A ring of 17 squares around 1/4 of a flux quantum

A B C D E F
G ○ ○ ○ ○ H
I ○ J K L M
N O P Q · ·

A flux f = 1/4 threads the hole ○, and the lettered unit squares are field-free, with Neumann walls. Bound the lowest eigenvalue λ₁ of the continuum magnetic Laplacian.

Bounds, including those on the difference between two levels, are rounded outwards (lower ones down, upper ones up). Gaps and that difference come from the printed bounds.

For an upper bound, let ψ have constant modulus, and let its phase change only across the strips from the hole to the outside: B, C, D, E, G, H, I, L and O of length 1; JP and KQ of length 2; JKLM of length 4. They cross at right angles in J, K and L, and add like resistors, to Σ1/length = 41/4, so λ₁ ≤ (π/2)²/(17×41/4) ≤ 0.0142.

From below, split ψ into its means on the squares and a remainder, which costs at least π². That gives 1/λ₁ ≤ 1/a + 1/π², where a is the lowest level of the squares' graph Laplacian, with the phase π/2 on NO. Less 0.00963, that matrix has these Gaussian pivots:

square | neighbours | diagonal | pivot
A | B G | 1.99037 | 1.990
B | A C | 1.99037 | 1.488
C | B D | 1.99037 | 1.318
D | C E | 1.99037 | 1.232
E | D F | 1.99037 | 1.179
F | E H | 1.99037 | 1.142
G | A I | 1.99037 | 1.115
H | F M | 1.99037 | 1.093
I | G N | 1.99037 | 1.076
J | K P | 1.99037 | 1.990
K | J L Q | 2.99037 | 2.488
L | K M | 1.99037 | 1.588
M | H L | 1.99037 | 0.431
N | I O | 1.99037 | 1.028
O | N P | 1.99037 | 1.018
P | J O Q | 2.99037 | 1.339
Q | K P | 1.99037 | 0.00010

All 17 are positive, so a > 0.00963 and λ₁ ≥ 0.00962. On Crouzeix–Raviart triangles of diameter h:

h | edges | Liu's bound | linear Ritz | gap/Ritz | time
1 | 118 | 0.0105 | 0.0125 | 16% | 30 ms
1/2 | 440 | 0.01096 | 0.01173 | 6.6% | 40 ms
1/4 | 1696 | 0.01116 | 0.01147 | 2.7% | 70 ms
1/8 | 6656 | 0.01125 | 0.01138 | 1.1% | 0.3 s

Given Liu's bound on a higher level, Lehmann–Goerisch with quartic elements encloses two.

f | graph bound | given | λ₁ | λ₂ | strips' bound
1/16 | 0.000603 | λ₃ ≥ 0.207 | 0.0007103 to 0.0007104 | 0.1568 to 0.1569 | π²/11152 ≤ 0.000886
1/8 | 0.00240 | λ₃ ≥ 0.229 | 0.002839 to 0.002840 | 0.1386 to 0.1387 | π²/2788 ≤ 0.00355
1/4 | 0.00962 | λ₃ ≥ 0.277 | 0.01131 to 0.01132 | 0.1032 to 0.1033 | π²/697 ≤ 0.0142
3/8 | 0.0213 | λ₃ ≥ 0.327 | 0.02513 to 0.02514 | 0.07287 to 0.07289 | 9π²/2788 ≤ 0.0319
7/16 | 0.0287 | λ₃ ≥ 0.348 | 0.03349 to 0.03350 | 0.06035 to 0.06037 | 49π²/11152 ≤ 0.0434
1/2 | 0.0339 | λ₃ ≥ 0.357 | 0.03912 to 0.03913 | 0.05333 to 0.05334 | 4π²/697 ≤ 0.0567

At f = 1/2 they avoid crossing by 0.0142 to 0.0143, and the lower quartic state has these probabilities, in percent and uncertified:

 1.5  0.5  0.1  0.7  2.2  4.0
 3.0    ○    ○    ○    ○  5.8
 5.4    ○ 10.9 10.7  9.3  7.8
 7.4  9.1 10.6 11.0    ·    ·